A sum of squares for an Ising model with transverse fields on some sites on a graph of five sites and five bonds

Each site has a spin ½ with Pauli matrices X, Y, Z, and a string is a product of these. Enclose the lowest eigenvalue E₀ of
  (a) H = Z₁Z₂ + Z₂Z₃ + Z₂Z₄ + Z₂Z₅ + Z₄Z₅ − X₃ − X₄ − X₅
  (b) H = 3Z₁Z₂ + 3Z₂Z₃ + 2Z₂Z₄ + 2Z₂Z₅ + 2Z₄Z₅ − 2X₂ − X₄
  (c) H = −Z₁Z₂ − Z₂Z₃ − Z₂Z₄ − Z₂Z₅ − Z₄Z₅ − 2X₃ − X₄ − X₅

Bounds are rounded outwards (lower ones down, upper ones up). Unless stated otherwise, percentages come from the rounded numbers as printed.

(a) Giving each term its own lowest eigenvalue, E₀ ≥ −8. The aim is to write the energy as a constant plus squares A†A, whose means cannot be negative. H is unchanged by the site permutation (4 5). Average the ground state over the group that this generates, and write ≃ between operators that then have equal means. Then H ≃ Z₁Z₂ + Z₂Z₃ + 2Z₂Z₄ + Z₄Z₅ − X₃ − 2X₄. In A†A, two strings with real coefficients leave a cross term only if they commute, and a relative factor i reverses that. Take
  A₁ = 2 + 7Z₂Z₄ + 3Z₂Z₅ + Z₄Z₅ + 2X₄ − 7iZ₂Y₄
    A₁†A₁ = 116 + 62Z₂Z₄ + 26Z₂Z₅ + 46Z₄Z₅ − 90X₄ − 2Z₂X₄Z₅ ≃ 116 + 88Z₂Z₄ + 46Z₄Z₅ − 90X₄ − 2Z₂Z₄X₅
  A₂ = 2Z₂ + 3Z₃ − 2iY₃
    A₂†A₂ = 17 + 12Z₂Z₃ − 12X₃
Let W = 4A₁†A₁ + 15A₂†A₂, and compare it with the energy term by term:
operator | coefficient in W | in 180H
Z₁Z₂ | 0 | 180
Z₂Z₃ | 15·12 = 180 | 180
Z₂Z₄ | 4·88 = 352 | 360
Z₄Z₅ | 4·46 = 184 | 180
X₃ | 15·(−12) = −180 | −180
X₄ | 4·(−90) = −360 | −360
Z₂Z₄X₅ | 4·(−2) = −8 | 0
1 | 4·116 + 15·17 = 719 | 0
So 180H ≃ W − 719 + 180Z₁Z₂ + 8Z₂Z₄ − 4Z₄Z₅ + 8Z₂Z₄X₅. As ⟨W⟩ ≥ 0 and no string's mean exceeds 1 in size, E₀ ≥ (−719 − 180 − 8 − 4 − 8)/180 = −919/180 ≥ −5.1056.

For an upper bound, take these blocks side by side (unnormalized, with Z = 1 on ↑):
  |↓↑⟩ on sites 1 and 2, with ⟨Z₂⟩ = 1, ⟨Z₁Z₂⟩ = −1
  2|↑⟩ + 5|↓⟩ on site 3, with ⟨X₃⟩ = 20/29, ⟨Z₃⟩ = −21/29
  |↑↑⟩ + 3|↑↓⟩ + 3|↓↑⟩ + 4|↓↓⟩ on sites 4 and 5, with ⟨X₄⟩ = ⟨X₅⟩ = 6/7, ⟨Z₄⟩ = ⟨Z₅⟩ = −3/7, ⟨Z₄Z₅⟩ = −1/35
A term's mean is the product of its parts' means in the blocks. This gives ⟨H⟩ = −1 − 21/29 − 3/7 − 3/7 − 1/35 − 20/29 − 6/7 − 6/7 = −727/145 ≤ −5.0137.

Hence −5.1056 ≤ E₀ ≤ −5.0137, a gap of 1.8% of the trial energy's depth below the spectrum's mean (at 0). Numerically (uncertified) E₀ ≈ −5.0181, so the lower bound has 95% of the slack. Of the unrounded lower bound's slack in the ground state, in shares rounded to add up, the squares in turn hold 12%, 3%, and the leftover terms 85%.

(b) Term by term, E₀ ≥ −15. H is unchanged by the site permutation (1 3). Average the ground state over the group that this generates, and write ≃ between operators that then have equal means. Then H ≃ 6Z₁Z₂ + 2Z₂Z₄ + 2Z₂Z₅ + 2Z₄Z₅ − 2X₂ − X₄. Take
  A₁ = Z₁Z₂ + 3X₂ − 3iZ₁Y₂
    A₁†A₁ = 19 − 6X₂ + 18Z₁Z₂
  A₂ = 2 + 2Z₂Z₄ + Z₂Z₅ + 2Z₄Z₅ − X₄
    A₂² = 14 + 12Z₂Z₄ + 12Z₂Z₅ + 12Z₄Z₅ − 4X₄ − 2Z₂X₄Z₅
Let W = 2A₁†A₁ + A₂²:
operator | in W | in 6H
Z₁Z₂ | 2·18 = 36 | 36
Z₂Z₄ | 12 | 12
Z₂Z₅ | 12 | 12
Z₄Z₅ | 12 | 12
X₂ | 2·(−6) = −12 | −12
X₄ | −4 | −6
Z₂X₄Z₅ | −2 | 0
1 | 2·19 + 14 = 52 | 0
So 6H ≃ W − 52 − 2X₄ + 2Z₂X₄Z₅. Thus E₀ ≥ (−52 − 2 − 2)/6 = −28/3 ≥ −9.3334.

For an upper bound, take these blocks side by side:
  |↑↑↑⟩ + 7|↑↓↑⟩ on sites 1, 2 and 3, with ⟨X₂⟩ = 7/25, ⟨Z₂⟩ = ⟨Z₁Z₂⟩ = ⟨Z₂Z₃⟩ = −24/25
  |↑↑⟩ + |↓↑⟩ on sites 4 and 5, with ⟨X₄⟩ = ⟨Z₅⟩ = 1, ⟨Z₄⟩ = ⟨Z₄Z₅⟩ = 0
This gives ⟨H⟩ = 3·(−24/25) + 3·(−24/25) + 2·(−24/25) − 2·(7/25) − 1 = −9.24.

Hence −9.3334 ≤ E₀ ≤ −9.24, a gap of 1.0% of the trial energy's depth below the spectrum's mean (at 0). Numerically E₀ ≈ −9.2616, so the lower bound has 77% of the slack. The squares hold 41%, 41%, and the leftover terms 18%.

(c) Term by term, E₀ ≥ −9. H is unchanged by the site permutation (4 5). Average the ground state over the group that this generates, and write ≃ between operators that then have equal means. Then H ≃ −Z₁Z₂ − Z₂Z₃ − 2Z₂Z₄ − Z₄Z₅ − 2X₃ − 2X₄. Take
  A₁ = 10 − 8Z₂Z₄ − 3Z₄Z₅ − 2X₅ + 5iZ₂Y₄
    A₁†A₁ = 202 − 160Z₂Z₄ − 60Z₄Z₅ − 40X₅ + 48Z₂Z₅ + 32Z₂Z₄X₅ − 80X₄ − 30Z₂X₄Z₅ ≃ 202 − 112Z₂Z₄ − 60Z₄Z₅ − 120X₄ + 2Z₂Z₄X₅
  A₂ = 2 − 2X₃ − iZ₂Y₃
    A₂†A₂ = 9 − 8X₃ − 4Z₂Z₃
Let W = A₁†A₁ + 15A₂†A₂:
operator | in W | in 60H
Z₁Z₂ | 0 | −60
Z₂Z₃ | 15·(−4) = −60 | −60
Z₂Z₄ | −112 | −120
Z₄Z₅ | −60 | −60
X₃ | 15·(−8) = −120 | −120
X₄ | −120 | −120
Z₂Z₄X₅ | 2 | 0
1 | 202 + 15·9 = 337 | 0
So 60H ≃ W − 337 − 60Z₁Z₂ − 8Z₂Z₄ − 2Z₂Z₄X₅. Thus E₀ ≥ (−337 − 60 − 8 − 2)/60 = −407/60 ≥ −6.7834.

For an upper bound, take these blocks side by side:
  |↓⟩ on site 1, with ⟨Z₁⟩ = −1
  |↓↑⟩ + 4|↓↓⟩ on sites 2 and 4, with ⟨Z₂⟩ = −1, ⟨X₄⟩ = 8/17, ⟨Z₄⟩ = −15/17, ⟨Z₂Z₄⟩ = 15/17
  2|↑⟩ + 3|↓⟩ on site 3, with ⟨X₃⟩ = 12/13, ⟨Z₃⟩ = −5/13
  |↑⟩ + 4|↓⟩ on site 5, with ⟨X₅⟩ = 8/17, ⟨Z₅⟩ = −15/17
This gives ⟨H⟩ = −(−1)·(−1) − (−1)·(−5/13) − 15/17 − (−1)·(−15/17) − (−15/17)·(−15/17) − 2·(12/13) − 8/17 − 8/17 ≤ −6.7151.

Hence −6.7834 ≤ E₀ ≤ −6.7151, a gap of 1.0% of the trial energy's depth below the spectrum's mean (at 0). Numerically E₀ ≈ −6.7300, so the lower bound has 78% of the slack. The squares hold 3%, 26%, and the leftover terms 71%.